Can H₅⁴⁺ as a piece of the face-centred cubic lattice hold together at any size?

Nuclei 1–5, each of charge 1, are fixed at (0,0,1), (1,0,0), (1,0,2), (1,2,2) and (2,1,2), in units of a/√2. An electron in ℝ³, at distances r₁, …, r₅ from them, has H = −½Δ − 1/r₁ − … − 1/r₅ in atomic units. Does its ground energy E(a), plus the nuclear repulsion, ever fall below hydrogen's −0.5? If the charges are multiplied by t, below which t* does some size fall under the scaled atom's −0.5t²?

Bounds are rounded outwards (lower ones down, upper ones up), with coefficients of −1/a² rounded up and sizes after "up to" rounded down. The gap comes from the printed bounds.

The point group C₂ makes the sites within {1,5} and {2,4} equivalent. The repulsion is u/a with u = 4/1 + 2/1.41 + 3/1.73 + 1/2, which with exact distances is between 7.64 and 7.65. So H₅⁴⁺ can be bound only where B = a(−0.5 − E) exceeds u.

Large a. For any vector field F, ‖∇ψ + Fψ‖² ≥ 0 shows that E is above the least value of W = potential + ½div F − ½F². Take F radial, of size Z(1 − r²/(0.5a)²), within 0.5a of each nucleus Z, and zero elsewhere. There the other charges Z′, at distances xa, attract by at most Φ/a + Gr/a², with Φ = Σ Z′/x and G = Σ Z′/(x(x − 0.5)). So W ≥ −Z²/2 − Φ/a − Gr/a² + (Z²r²/2 − 2Zr)/(0.5a)². Minimizing over r leaves −Z²/2 − Φ/a − (2 + 0.25G/Z)²/(0.5a²). Outside, W is harmonic, and it jumps up on leaving a sphere, so it is no lower. With exact distances and Φ and G rounded up, E is above the least of these:
site 1: Φ = 2/1 + 2/1.73 ≈ 3.16 and G = 2/(1×0.5) + 2/(1.73×1.23) ≈ 4.94, giving −0.5 − 3.16/a − 21/a²;
site 2: Φ = 1/1 + 1/1.41 + 1/1.73 + 1/2 ≈ 2.79 and G = 1/(1×0.5) + 1/(1.41×0.914) + 1/(1.73×1.23) + 1/(2×1.5) ≈ 3.58, giving −0.5 − 2.79/a − 16.8/a²;
site 3: Φ = 2/1 + 2/1.41 ≈ 3.42 and G = 2/(1×0.5) + 2/(1.41×0.914) ≈ 5.55, giving −0.5 − 3.42/a − 23/a².

Small a. E rises with a (Lieb–Simon) from the united atom's −12.5, so B ≤ u up to a = 7.64/12 ≥ 0.63. Birman–Schwinger floors carry that on. They keep 4 shells of Sturmians a site, and overstate the attraction by giving all later shells the next one's strength, 1/5:
E(0.63) ≥ −5.31 covers a ≤ 7.64/4.81, so up to 1.5.
E(1.5) ≥ −2.98 covers a ≤ 7.64/2.48, so up to 3.
E(3) ≥ −1.87 covers a ≤ 7.64/1.37, so up to 5.5.
From 5.5 on, the large-a formula gives B ≤ 7.61 ≤ 7.64. So no size of this H₅⁴⁺ is bound. With 1, 2 and 3 shells the steps only get to 1.8, 3.4 and 5. It takes 3 steps with 4 shells (80 ms) and 3 steps with 6 shells (0.3 s).

Charges times t, at size a/t, have t² times the energy and t³ times the repulsion, so t* = sup B/u. (Below it the cluster beats one atom and bare nuclei, though it may still break up in other ways.) The floors below use 10 shells, or where starred Neumann bracketing with a sphere around each nucleus. Between rows E rises, and a²E lies above its chord, being a minimum of functions linear in a. That gives a ceiling on B throughout the stretch from the row before. The last column, from Gaussians, is uncertified.
a | E ≥ | B ≤ | B ≤, throughout | B ≈
0.5 | −6.060 | 2.78 | 3.03 | 2.78
1 | −3.931 | 3.44 | 3.44 | 3.43
1.5 | −2.948 | 3.68 | 3.68 | 3.67
2 | −2.379 | 3.76 | 3.76 | 3.75
2.5 | −2.009 | 3.78 | 3.79 | 3.76
3 | −1.751 | 3.76 | 3.78 | 3.73
4 | −1.420 | 3.68 | 3.76 | 3.63
5 | −1.228 | 3.64 | 3.70 | 3.53
6 | −1.114 | 3.69 | 3.70 | 3.47
8 | −0.9996 | 4.00 | 4.00 | 3.43
10 | −0.9543 | 4.55 | 4.55 | 3.42
12 | −0.9342* | 5.22 | 5.22 | 3.42
15 | −0.8281* | 4.93 | 5.22 | 3.42
Beyond 15, the large-a formula gives B ≤ 4.96. At a = 2.5 a Sturmian trial function has E ≤ −1.997, so B reaches 3.74. The ceiling 5.22 comes from 12 ≤ a ≤ 15, where B is really about 3.42, so most of the slack there is in the floors. So 3.74/7.65 ≤ t* ≤ 5.22/7.64, or t* is in [0.488, 0.684], a gap of 40% of the lower end.